Slowest relaxation of a stirred mixture of 4 species

N particles react by
A + C ⇌ 2B, k = 4 forward, 3 back
A + D ⇌ B + C, k = 6 forward, 2 back
B + D ⇌ 2C, k = 18 forward, 8 back
at rates k·nn′/N, or k·n(n − 1)/N for like reactants. Bound the master equation's least nonzero decay rate Δ, over all compositions, as N → ∞.

All bounds are rounded outwards (lower ones down, upper ones up).

Write dp/dt = −Hp/N. Detailed balance holds at A:B:C:D = 1:2:3:2, so H is similar to a sum of positive terms hᵢⱼ, one for each pair of particles. It conserves n(B) + 2n(C) + 3n(D). Two particles: H = [[4,−6], [−4,6]] on AC,BB; H = [[6,−2], [−6,2]] on AD,BC; H = [[18,−16], [−18,16]] on BD,CC; and H = 0 on any other pair. So a pair term has norm 34.

Upper bounds. The fractions obey a′ = −4ac − 6ad + 3b² + 2bc, b′ = 8ac + 6ad − 6b² − 2bc − 18bd + 8c², c′ = −4ac + 6ad + 3b² − 2bc + 36bd − 16c², d′ = −6ad + 2bc − 18bd + 8c². Near an equilibrium, linear observables are eigenfunctions up to an error of order 1/√N, so each nonzero eigenvalue x of the linearized dynamics is at least Δ. Among the species present, its matrix is minus the Jacobian. For absent species it is instead minus the rate matrix of one such particle in that background, which counts as lost when a reaction leaves two of them. A search for equilibria with low x gave these examples. By composition A:B:C:D,
1:0:0:0 has [[0,0,0,0], [0,0,0,0], [0,0,4,0], [0,0,0,6]], x²(x − 4)(x − 6) = 0, so Δ ≤ 4.
0:0:0:1 has [[6,0,0,0], [0,18,0,0], [0,0,0,0], [0,0,0,0]], x²(x − 6)(x − 18) = 0, so Δ ≤ 6.
108:36:9:1 has [[21,−117,180,324], [−39,234,−468,0], [15,−117,396,−972], [3,0,−108,648]]/77, x²(5929x² − 100023x + 359775) = 0, so Δ ≤ 5.200.
1:2:3:2 has [[12,−9,0,3], [−18,33,−26,15], [0,−39,52,−39], [6,15,−26,21]]/4, x²(4x² − 118x + 585) = 0, so Δ ≤ (59 − √1141)/4 ≤ 6.306.
1:4:12:16 has [[144,−48,−4,6], [−192,360,−192,66], [−48,−576,396,−150], [96,264,−200,78]]/33, x²(363x² − 10758x + 51208) = 0, so Δ ≤ 5.958.

Lower bounds. H² sums products of pair terms that coincide (≥ 0), share one particle (T) or are disjoint (R ≥ 0). If T + tR ≥ κH for n particles and some fixed t, averaging over the n-subsets of N particles gives T + tR(n − 3)/(N − 3) ≥ κH(N − 2)/(n − 2). For large N the left side is at most H², so Δ ≥ κ/(n − 2). For n = 3, κ is the least generalized eigenvalue away from the zero mode. On the classes of connected states on which H acts:
AAC,ABB: H = [[8,−6], [−8,6]], T = [[32,−24], [−32,24]], κ = 4
AAD,ABC,BBB: H = [[12,−2,0], [−12,6,−18], [0,−4,18]], T = [[72,−20,36], [−120,76,−252], [48,−56,216]], κ² − 18κ + 64 = 0, κ = 9 − √17
ABD,ACC,BBC: H = [[24,−16,−4], [−18,24,−6], [−6,−8,10]], T = [[228,−192,−8], [−216,288,−72], [−12,−96,80]], (κ − 7)(κ − 12) = 0, κ = 7
ACD,BBD,BCC: H = [[10,−6,−4], [−4,42,−16], [−6,−36,20]], T = [[60,−108,8], [−72,1080,−432], [12,−972,424]], 11κ² − 346κ + 1584 = 0, κ = 5.561
ADD,BCD,CCC: H = [[12,−2,0], [−12,20,−48], [0,−18,48]], T = [[72,−48,96], [−288,660,−1632], [216,−612,1536]], κ² − 38κ + 156 = 0, κ = 19 − √205
BDD,CCD: H = [[36,−16], [−36,16]], T = [[648,−288], [−648,288]], κ = 18
So Δ ≥ 4.

Lower bounds on Δ as n grows. Knabe's version uses only the n-particle gap ε and the pair term's norm, and the other columns are κ/(n − 2):
n | largest matrix | gap ε of H ≥ | Knabe (ε − 34)/(n − 2) | t = 0 | t = 1 | t = 100 | seconds
3 | 3 | 13.1 | none | 4 | 4 | 4 | 0.04
4 | 5 | 18 | none | 4 | 4 | 4 | 0.07
5 | 6 | 22 | none | 4 | 4 | 4 | 0.09
7 | 10 | 30 | none | 4 | 4 | 4 | 0.1
10 | 18 | 42 | 1 | 4 | 4 | 4 | 0.3
15 | 36 | 62 | 28/13 | 4 | 4 | 4 | 0.7
25 | 91 | 102 | 68/23 | 4 | 4 | 4 | 7

So Δ = 4 exactly. A worst state (uncertified) at n = 25, t = 100 has mean composition 96:<1:4:≈0%, against 100:0:0:0% for the best equilibrium above.